Quantum Max Cut on a graph with 7 vertices and 11 edges

On 7 qubits, hᵢⱼ = (1 − SWAPᵢⱼ)/2 projects on a singlet. Bound the top eigenvalue λ of Σ hᵢⱼ over the 11 edges 1–2, 2–3, 2–4, 3–4, 3–5, 3–6, 4–5, 4–6, 5–6, 5–7, 6–7.

Bounds are rounded outwards (lower ones down, upper ones up). Percentages come from the printed bounds, and the share of λ that the matching achieves is rounded down.

Any state's score bounds λ from below. A maximum cut, {1,3,4,7} | {2,5,6}, misses 3–4, 5–6, and scores 9/2 as a product state. Singlets on the matching 2–4, 3–6, 5–7 leave 1/4 on the other edges, and score 3 + 8/4 = 5.

From above, a star of d edges has Σh ≤ (d+1)/2, so the positive parts of 2⟨h⟩ − 1 form a fractional matching. Its dual, yᵢ + yⱼ ≥ 1 with y = 1 on {2} and 1/2 on {3…7} (0 elsewhere), gives λ ≤ (11 + 3.5)/2 = 7.25.

Squares of Hermitian operators are nonnegative, and expand by h² = h and {hᵢⱼ, hᵢₖ} = (hᵢⱼ + hᵢₖ − hⱼₖ)/2. Images are under the 4 symmetries generated by (5 6) and (3 4).
  (2 − (h₁₂ + h₂₃ + h₂₄))² = 4 − 2(h₁₂ + h₂₃ + h₂₄) − 0.5(h₁₃ + h₁₄ + h₃₄), weight 18
  (2 − (h₃₅ + h₄₅ + h₅₆ + h₅₇))² = 4 − 1.5(h₃₅ + h₄₅ + h₅₆ + h₅₇) − 0.5(h₃₄ + h₃₆ + h₃₇ + h₄₆ + h₄₇ + h₆₇), weight 15, 2 images
  (3 − 2(h₅₇ + h₆₇))² = 9 − 6(h₅₇ + h₆₇) − 2h₅₆, weight 1
  (3 − 2(h₃₄ + h₃₅ + h₄₅))² = 9 − 6(h₃₄ + h₃₅ + h₄₅), weight 1, 2 images
The weighted sum is ≥ 0, with constant 18×4 + 2×15×4 + 9 + 2×9 = 219. Dropping non-edges, each coefficient of −h should reach 36:
  1–2: 18×2 = 36
  2–3, 2–4: 18×2 = 36
  3–4: 18×0.5 + 2×15×0.5 + 2×6 = 36
  3–5, 3–6, 4–5, 4–6: 15×1.5 + 15×0.5 + 6 = 36
  5–6: 2×15×1.5 + 2 = 47
  5–7, 6–7: 15×1.5 + 15×0.5 + 6 = 36
So λ ≤ 219/36 < 6.0834.

Diagonalization certifies 5.89214 ≤ λ ≤ 5.89215. Measured from the lower end, the stars are 23% off and these squares 3.2%. At level k of a hierarchy, a semidefinite program finds the best sum of squares of degree-k polynomials in Paulis or swaps:
  Pauli level 1 (12 moments): λ ≤ 8.0001, 36% off
  swap level 1 (53 moments): λ ≤ 5.9221, 0.51% off
  Pauli level 2 (53 moments): λ ≤ 5.8937, 0.026% off
  swap level 2 (89 moments, 0.3 s): λ ≤ 5.89215, <0.001% off

Uncertified ⟨h⟩ at swap level 1 (in brackets, the top eigenstate), for one edge of each symmetry class: 0.71 (0.71) on 1–2, 0.62 (0.61) on 2–3, 0.05 (0.00) on 3–4, 0.64 (0.64) on 3–5, 0.0002 (0.00) on 5–6, 0.70 (0.70) on 5–7. The relaxation puts 7.540 on the 21 pairs within {1…7}, where a total spin ≥ 1/2 allows (7 − 1)(7 + 3)/8 = 7.5. That constraint alone gives 5.9119, closing 34% of the gap.

Total spin 7/2 scores 0. For each lower total spin S, the top eigenvalue, and its bound from swap level 1 with ⟨hS²⟩ = S(S+1)⟨h⟩ imposed:
  S = 5/2, irrep [6,1], dimension 7 − 1 = 6: x/2 ≈ 2.841, where x³ − 10x² + 27x − 14 = 0; bound 2.841
  S = 3/2, irrep [5,2], dimension 21 − 7 = 14: x/2 ≈ 4.766, where x⁴ − 25x³ + 222x² − 824x + 1080 = 0; bound 4.805
  S = 1/2, irrep [4,3], dimension 35 − 21 = 14: 5.892; bound 5.910
Only S = 1/2 has a bound reaching λ.

By the printed squares alone, the matching achieves 5/6.0834 ≥ 82.1% of λ.